Building the Kantorovich potential of three dipoles on 8 sites of a square lattice

A finite lattice model has three dipoles, at most one per site. The sites are A (0,0), B (1,0), C (0,1), D (1,1), E (2,1), F (0,2), G (1,2), H (0,3):

  A B
  C D E
  F G
  H

The dipolar pair energy 400/r³ is rounded to w = 400, 141, 50, 36, 18, 15, 13 at squared distances r² = 1, 2, 4, 5, 8, 9, 10. The mean occupations are ρ = A 0.2, B 0.4, C 0.4, D 0.3, E 0.2, F 0.6, G 0.7, H 0.2. A plan is a mixture of configurations (lists of occupied sites) with these means, and V is the least mean repulsion of any plan. No quantum state with these occupations has less.

The pair energies are
    B   C   D   E   F   G   H
A 400 400 141  36  50  36  15
B     141 400 141  36  50  13
C         400  50 400 141  50
D             400 141 400  36
E                  36 141  18
F                     400 400
G                         141

Given any potential u on the sites, call a configuration's repulsion minus its sum of u its net energy. If c is the lowest of the 56 net energies, averaging gives V ≥ c + Σ u_i ρ_i. Start from the Hartree potential Σ_{j≠i} w_ij ρ_j, rounded: u = A 428, B 344, C 615, D 800, E 328, F 594, G 500, H 381. The lowest is ADF, with c = 332 − 428 − 800 − 594 = −1490, so V ≥ −1490 + 1557.4 = 67.4.

If every lowest configuration has at most k dipoles in a set S, but ρ(S) > k, raising u on S by δ gains δ(ρ(S) − k), until a fuller configuration ties. Each step scans many sets for an S with a large gain. It lists the configurations that are lowest, then one that ties with them soonest and its present net energy. A site written twice counts double, and is raised by 2δ.
1. S = G has ρ = 0.7 but gets none from ADF. CGH has 1 there, at 332 − 615 − 500 − 381 = −1164, so δ = 326. Now u = (428, 344, 615, 800, 328, 594, 826, 381), c = −1490, V ≥ 295.6.
2. S = BEFH has ρ = 1.4 but gets 1 from ADF, CGH. BGH has 2 there, at 204 − 344 − 826 − 381 = −1347, so δ = 143. Now u = (428, 487, 615, 800, 471, 737, 826, 524), c = −1633, V ≥ 352.8.
3. S = EFG has ρ = 1.5 but gets 1 from ADF, BGH, CGH. CEG has 2 there, at 332 − 615 − 471 − 826 = −1580, so δ = 53. Now u = (428, 487, 615, 800, 524, 790, 879, 524), c = −1686, V ≥ 379.3.
4. S = BCDEFH has ρ = 2.1 but gets 2 from ADF, BGH, CEG, CGH. BEF has 3 there, at 213 − 487 − 524 − 790 = −1588, so δ = 98. Now u = (428, 585, 713, 898, 622, 888, 879, 622), c = −1882, V ≥ 389.1.
5. S = BCDFG has ρ = 2.4 but gets 2 from ADF, BEF, BGH, CEG, CGH. BFG has 3 there, at 486 − 585 − 888 − 879 = −1866, so δ = 16. Now u = (428, 601, 729, 914, 622, 904, 895, 622), c = −1914, V ≥ 395.5.
6. S = BCD has ρ = 1.1 but gets 1 from ADF, BEF, BFG, BGH, CEG, CGH. BCG has 2 there, at 332 − 601 − 729 − 895 = −1893, so δ = 21. Now u = (428, 622, 750, 935, 622, 904, 895, 622), c = −1935, V ≥ 397.6.
7. S = BCDDEFGH has ρ = 3.1 but gets 3 from ADF, BCG, BEF, BFG, BGH, CEG, CGH. BDF has 4 there, at 577 − 622 − 935 − 904 = −1884, so δ = 51. Now u = (428, 673, 801, 1037, 673, 955, 946, 673), c = −2088, V ≥ 402.7.

The lowest configurations can now be mixed into ρ, and such a plan attains the bound:
probability | configuration | repulsion | sum of u
0.3 | BFG | 36 + 50 + 400 = 486 | 2574
0.2 | ADF | 141 + 50 + 141 = 332 | 2420
0.2 | CEG | 50 + 141 + 141 = 332 | 2420
0.1 | BCG | 141 + 50 + 141 = 332 | 2420
0.1 | CGH | 141 + 50 + 141 = 332 | 2420
0.1 | DFH | 141 + 36 + 400 = 577 | 2665
Hence V = 0.3·486 + 0.2·332 + 0.2·332 + 0.1·332 + 0.1·332 + 0.1·577 = 402.7, which is 375.9 below the mean field, Σ_{i<j} w_ij ρ_i ρ_j = 778.6. Relative to that 375.9, the gap was 89% initially, 13% after step 2, 3.6% after step 4 and 1.4% after step 6.